Certified correlations of a spin-½ Heisenberg strip with four sites and two triangles per cell

Each cell n ∈ ℤ has spins aₙ, bₙ, cₙ and dₙ of length ½ (ħ = 1), and

H = Σₙ [0.75 (aₙ·bₙ + aₙ·cₙ + bₙ·cₙ + cₙ·aₙ₊₁) + bₙ·dₙ + 0.5 cₙ·dₙ].

Bound the mean of O = dₙ·bₙ₊₁, averaged over n, in every ground state, and then other correlations.

Bounds, including those on probabilities, are rounded outwards (lower ones down, upper ones up). Widths and probabilities come from the printed bounds.

The spectrum of O runs from −0.75 to 0.25. A matrix-product state of bond dimension χ = 48 has energy at most U = −1.4768 per cell. A ground state of H is a trial state for H + tΣₙO, so if that operator's energy is at least L(t), then t⟨O⟩ ≥ L(t) − U.

For t = 0.5, that operator is the sum of the translates of

K = 0.75 a₂·b₂ + 0.75 a₂·c₂ + 0.75 b₂·c₂ + b₂·d₂ + 0.5 c₂·d₂ + 0.75 c₁·a₂ + 0.5 d₁·b₂.

The sectors of K begin at −1.665 for total spin 0, −1.598 for 1, −0.697 for 2 and 1.25 for 3. The lowest is a root of 256λ³ + 576λ² + 220λ − 49. So ⟨O⟩ ≥ (−1.665 + 1.4768)/0.5 ≥ −0.377.

For t = −1, take

K = 0.75 a₂·b₂ + 0.75 a₂·c₂ + 0.75 b₂·c₂ + b₂·d₂ + 0.5 c₂·d₂ + 0.75 c₁·a₂ − d₁·b₂.

The sectors of K begin at −1.6803 for total spin 0, −1.673 for 1, −0.746 for 2 and 0.875 for 3. So ⟨O⟩ ≤ (−1.681 + 1.4768)/(−1) ≤ 0.205.

Averaged over translations, any state's density matrix on the consecutive sites a₁, b₁, c₁, d₁, a₂, b₂, c₂, d₂, a₃, b₃, c₃ (written a₁…c₃) has equal marginals on its first and last seven spins. Minimizing the energy over all such matrices, at round values of t picked with hindsight from the optimization below, gives:

t | L(t) | ⟨O⟩
−1 | −1.583 | ≤ 0.107
−0.5 | −1.525 | ≤ 0.097
−0.2 | −1.5085 | ≤ 0.159
0.2 | −1.5143 | ≥ −0.188
0.5 | −1.552 | ≥ −0.151
1 | −1.720 | ≥ −0.244

With t optimized for each side, and shown rounded, the interval closes as follows. Each row rests on separate certificates, which are not printed. Widths are fractions of the operator's spectral range.

best cluster tried of each length, by L(0) | L(0) | best t (lower, upper) | ⟨O⟩ | width | time
c₁…d₂ | −1.552 | 0.332, −1.05 | −0.354 to 0.200 | 55% | 0.08 s
c₁…a₃ | −1.551 | 0.485, −1.15 | −0.304 to 0.192 | 50% | 0.09 s
b₁…a₃ | −1.551 | 0.52, −1.06 | −0.279 to 0.187 | 47% | 0.2 s
c₁…c₃ | −1.508 | 0.33, −0.476177 | −0.180 to 0.120 | 30% | 0.2 s
c₁…d₃ | −1.508 | 0.399, −0.586 | −0.148 to 0.098 | 25% | 0.7 s
a₁…c₃ | −1.507 | 0.404, −0.594 | −0.145 to 0.095 | 24% | 3 s

Without any U, a₁…c₃ allows −0.75 to 0.25; with U = −0.751 (χ = 1), −0.748 to 0.25; with U = −1.213 (χ = 2), −0.506 to 0.248; with U = −1.453 (χ = 4), −0.197 to 0.129; with U = −1.473 (χ = 8), −0.154 to 0.101.

The same method bounds other means. The last two columns, from the density matrix that gives L(0) and from the trial state, are uncertified.

operator | spectral range | proved on a₁…c₃ | width | at L(0) | trial state
aₙ·bₙ | 1 | −0.363 to −0.044 | 32% | −0.199 | −0.203
aₙ·cₙ | 1 | −0.617 to −0.189 | 43% | −0.420 | −0.330
bₙ·cₙ | 1 | −0.075 to 0.202 | 28% | 0.086 | 0.052
bₙ·dₙ | 1 | −0.747 to −0.608 | 14% | −0.705 | −0.702
cₙ·dₙ | 1 | −0.310 to 0.056 | 37% | −0.114 | −0.075
cₙ·aₙ₊₁ | 1 | −0.646 to −0.232 | 41% | −0.460 | −0.503
dₙ·aₙ₊₁ | 1 | −0.089 to 0.146 | 24% | 0.044 | 0.027
dₙ·bₙ₊₁ | 1 | −0.145 to 0.095 | 24% | −0.012 | −0.011
aₙ·dₙ | 1 | 0.041 to 0.227 | 19% | 0.155 | 0.157

These averages over n have consequences. The spins bₙ and dₙ are entangled for at least some n, as −0.608 < −0.25, the limit for separable states, and form a singlet with mean probability 85.8 to 99.7%. The signs of ⟨bₙ·cₙ⟩, ⟨cₙ·dₙ⟩, ⟨dₙ·aₙ₊₁⟩ and ⟨dₙ·bₙ₊₁⟩ stay open.